Ground-state bootstrap of coupled anharmonic modes

On the whole of ℝ², with ħ = 1, H = ½(p_x² + p_y²) + V and
  V = 2x² + 0.5y² + 0.25y⁴ + 2x²y².
Bound the ground energy E₀ on both sides.

Bounds, including derived ones, are rounded outwards (lower ones down, upper ones up). Widths, growth factors and percentages come from the printed numbers, and keep two significant digits.

The ground state is invariant under y → −y and x → −x. The partial derivatives of V are
  V_x = 4xy² + 4x
  V_y = 4x²y + y³ + y
Stationarity, ⟨[H, O]⟩ = 0, gives
  O = xp_x: ⟨p_x²⟩ = 4⟨x²y²⟩ + 4⟨x²⟩
  O = yp_y: ⟨p_y²⟩ = 4⟨x²y²⟩ + ⟨y⁴⟩ + ⟨y²⟩
So E₀ = ⟨ε⟩, with ε = 6x²y² + 0.75y⁴ + 4x² + y².

Every state has ⟨O†O⟩ ≥ 0, and the ground state also has ⟨O†[H, O]⟩ ≥ 0, as O cannot lower its energy. For O = ∂_x + W, with a polynomial W, these are ⟨P⟩ ≥ 0 and ⟨N⟩ ≥ 0, where
  P = xV_x + W² − W_x, N = ½V_xx − 2WV_x + 0.5|∇W|², and likewise in the other variables.

From below:
  O = ∂_x + 2x: P₁ = 4x²y² + 8x² − 2
  O = ∂_y + 1.2y: P₂ = 4x²y² + y⁴ + 2.44y² − 1.2
  ε − 0.5P₁ − 0.5P₂ = 2x²y² + 0.25y⁴ − 0.22y² + 1.6
This equals 1.54 + 2x²y² + vᵀGv, where the positive pivots of G's Gaussian elimination show that it is a sum of squares:
  v = (y², 1), G = [0.25, −0.11; −0.11, 0.06], pivots ≈ 0.25, 0.012
Hence E₀ ≥ 1.54.

From above:
  O = ∂_x + 2.5x: N₃ = −20x²y² − 20x² + 2y² + 5.125
  O = ∂_y + 2y: N₄ = −16x²y² − 4y⁴ + 2x² − 2.5y² + 2.5
  −ε − 0.233N₃ − 0.322N₄ = 3.812x²y² + 0.538y⁴ + 0.016x² − 0.661y² − 1.999125
This equals −2.22 + 0.016x² + 3.812x²y² + vᵀGv:
  v = (y², 1), G = [0.538, −0.3305; −0.3305, 0.220875], pivots ≈ 0.54, 0.018
Hence E₀ ≤ 2.22.

From below:
  O = ∂_x + 2x + 0.66xy²: P₅ = 0.4356x²y⁴ + 6.64x²y² + 8x² − 0.66y² − 2
  O = ∂_x + 2x + 0.03x³ + 0.66xy²: N₆ = −0.24x⁴y² − 5.28x²y⁴ − 0.23595x⁴ − 20.3494x²y² + 0.2178y⁴ − 15.82x² + 3.32y² + 4
  O = ∂_y + 1.3y + 0.69x²y + 0.19y³: P₇ = 0.4761x⁴y² + 0.2622x²y⁴ + 0.0361y⁶ + 5.794x²y² + 1.494y⁴ − 0.69x² + 2.12y² − 1.3
  O = ∂_y + 1.3y + 0.66x²y + 0.21y³: N₈ = −5.28x⁴y² − 3x²y⁴ − 0.42y⁶ + 0.2178x⁴ − 10.433x²y² − 2.82155y⁴ + 2.858x² − 0.281y² + 1.345
  ε − 0.644P₅ − 0.0564N₆ − 0.591P₇ − 0.0514N₈ = 0.0035529x⁴y² + 0.0165054x²y⁴ + 0.0002529y⁶ + 0.00211266x⁴ − 0.01645164x²y² − 0.00021025y⁴ + 0.0011368x² − 0.0006846y² + 1.761567
This equals 1.76 + Σ vᵀGv:
  v = (y², x², 1), G = [0.00062975, 0.00097418, −0.0007723; 0.00097418, 0.00211266, −0.0013816; −0.0007723, −0.0013816, 0.001567], pivots ≈ 6.3×10⁻⁴, 6.1×10⁻⁴, 5.6×10⁻⁴
  v = (xy², x), G = [0.0150854, −0.0076; −0.0076, 0.0039], pivots ≈ 0.015, 7.1×10⁻⁵
  v = (y³, x²y, y), G = [0.0002529, 0.00071, −0.00042; 0.00071, 0.0035529, −0.0016; −0.00042, −0.0016, 0.00086], pivots ≈ 2.5×10⁻⁴, 0.0016, 4.9×10⁻⁵
Hence E₀ ≥ 1.76.

Give weight 1 to x and y and weight 2 to each momentum. Both conditions, for all O up to a total weight, and stationarity, for products of two such O, form a semidefinite program in the moments. Its least and greatest ⟨H⟩ bound E₀, and its duals are checked exactly. The width between the bounds is relative to the zero-point energy, E₀ − min V ≈ 1.77.

constraints | free moments | lower | upper | width | seconds
⟨V⟩ with position moments only | 5 | 0 | none | — | 0.08
weight 2, without ⟨O†[H, O]⟩ ≥ 0 | 5 | 1.55 | none | — | 0.08
weight 2 (8 operators) | 5 | 1.55 | 2.20 | 0.37 | 0.1
weight 3 (16 operators) | 10 | 1.76489 | 1.778 | 0.0074 | 0.2
weight 4 (30 operators) | 16 | 1.7657690 | 1.765859 | 5.1×10⁻⁵ | 0.3
weight 5 (50 operators) | 25 | 1.76577304 | 1.76577311 | 4.0×10⁻⁸ | 0.5

Trial states give E₀ ≤ 1.7729 (Hartree product) and E₀ ≤ 1.76577306 (44 oscillator states a variable). The bootstrap's upper bound passes the first at weight 4.

With constraints left out at weight 4, each bound's distance from the opposite end of the best interval, [1.76577304, 1.76577306], grows by the factor in brackets:

restriction | lower | upper
momenta appear in no product | 1.7626 (×780) | 2.04 (×3200)
⟨O†O⟩ only without momenta | 1.63 (×33000) | 1.789 (×270)
⟨O†O⟩ only to weight 3 | 1.76514 (×160) | 1.7683 (×29)
no O of weight 4 acts on x | 1.76561 (×40) | 1.7728 (×82)
no O of weight 4 acts on y | 1.76533 (×110) | 1.778 (×140)

The same constraints bound other means. The further columns are uncertified.

mean of | certified at weight 4 | a loose optimum at weight 2, without ⟨O†[H, O]⟩ ≥ 0 | Hartree product state
x² | [0.22193, 0.22200] | 0.25 | 0.22
y² | [0.30634, 0.30653] | 0.42 | 0.30
x²y² | [0.06129, 0.06139] | 0 within 10⁻⁴ | 0.066
x⁴ | [0.14890, 0.14894] | not fixed | 0.14
p_x² | [1.13317, 1.13328] | 1.00 | 1.14

O = y − 0.08x²y − 0.03y³ has zero mean, ⟨O[H, O]⟩ ≤ 0.4575 and ⟨O²⟩ ≥ 0.281, so E₁ − E₀ ≤ 1.629 (diagonalization gives 1.626). A Gaussian with variances 0.22 and 0.3 gives E₀ ≤ 1.77435, above the best upper bound by 0.48% of the zero-point energy. The harmonic approximation min V + ½Σω, with min V ≈ 0 and ω ≈ 1, 2, gives 1.5, which is provably too low.